A stack of two layers of electrons

Fermions with the Coulomb interaction fill parallel planes, each with density 1/(πr_s²) and a neutralizing background in that plane, with no tunnelling. In Hartree units, we bound the ground-state energy per particle, ε, for d = 15, 50 and 80.

Layer | Height z | Charge | r_s | Flavours | Mass
1 | 0 | −1 | 40 | 1 | 0.5
2 | d | −1 | 60 | 2 | 1

Bounds on ε are rounded outwards (lower ones down, upper ones up). Gaps and the trial's gain come from the printed numbers.

A layer with ν flavours has kinetic energy at least t = 1/(ν m r_s²), and its Fermi sea has the exchange energy −8/(3π√ν r_s). From above, each layer is independently a sea, a polarized sea or a crystal (a polarized determinant of Gaussians on a triangular lattice). Let x be its share of the particles.

Layer | Share x | t | Exchange | Best state | Kinetic | Potential
1 | 9/13 | 0.00125 | −0.0212 | crystal | 0.00296 | −0.02532
2 | 4/13 | 0.000139 | −0.0100 | crystal | 0.00106 | −0.01751
So Σxt = 0.00091 and ε ≤ −0.0205.

From below (Onsager, Lieb–Narnhofer), smear each charge of layer i, and its background, over a ball of radius Rᵢ, and let zᵢⱼ be the layers' distances. By Newton's theorem that can only lower repulsion. The smeared energy is positive, once the self-energies 3x/(5R) are added. A sheet's potential is −2πn|z|, so unsmearing the backgrounds costs xᵢ⟨|zᵢⱼ + h − h′| − zᵢⱼ⟩/r_s,j² for each ordered pair of layers, h and h′ being heights in their balls. Within a layer that's 18xR/(35r_s²). For hollow shells 3/5 and 18/35 become 1/2 and 2/3.

d = 15 | 1 | 2
R | 37 | 38
R/r_s | 0.93 | 0.63
self-energy | 0.01123 | 0.00486
own background | 0.00823 | 0.00167
The overlap 1–2 (37 + 38 > 15) costs 0.00299. So ε ≥ 0.00091 − 0.01609 − 0.00990 − 0.00299, which certifies −0.0281.

d = 50 | 1 | 2
R | 41 | 52
R/r_s | 1.0 | 0.87
self-energy | 0.01013 | 0.00355
own background | 0.00912 | 0.00229
The overlap 1–2 (41 + 52 > 50) costs 0.00033. So ε ≥ 0.00091 − 0.01368 − 0.01141 − 0.00033, which certifies −0.0246.

d = 80 | 1 | 2
R | 43 | 63
R/r_s | 1.1 | 1.1
self-energy | 0.00966 | 0.00293
own background | 0.00957 | 0.00277
The overlap 1–2 (43 + 63 > 80) costs 0.00002. So ε ≥ 0.00091 − 0.01259 − 0.01234 − 0.00002, which certifies −0.0241.

ε ≥ | d = 15 | d = 50 | d = 80
equal shells | −0.0294 (R = 30) | −0.0257 (R = 35) | −0.0254 (R = 38)
unequal shells | −0.0294 | −0.0256 | −0.0251
unequal balls | −0.0281 | −0.0246 | −0.0241
best gap/0.0214, the trial's gain over Σxt | 36% | 19% | 17%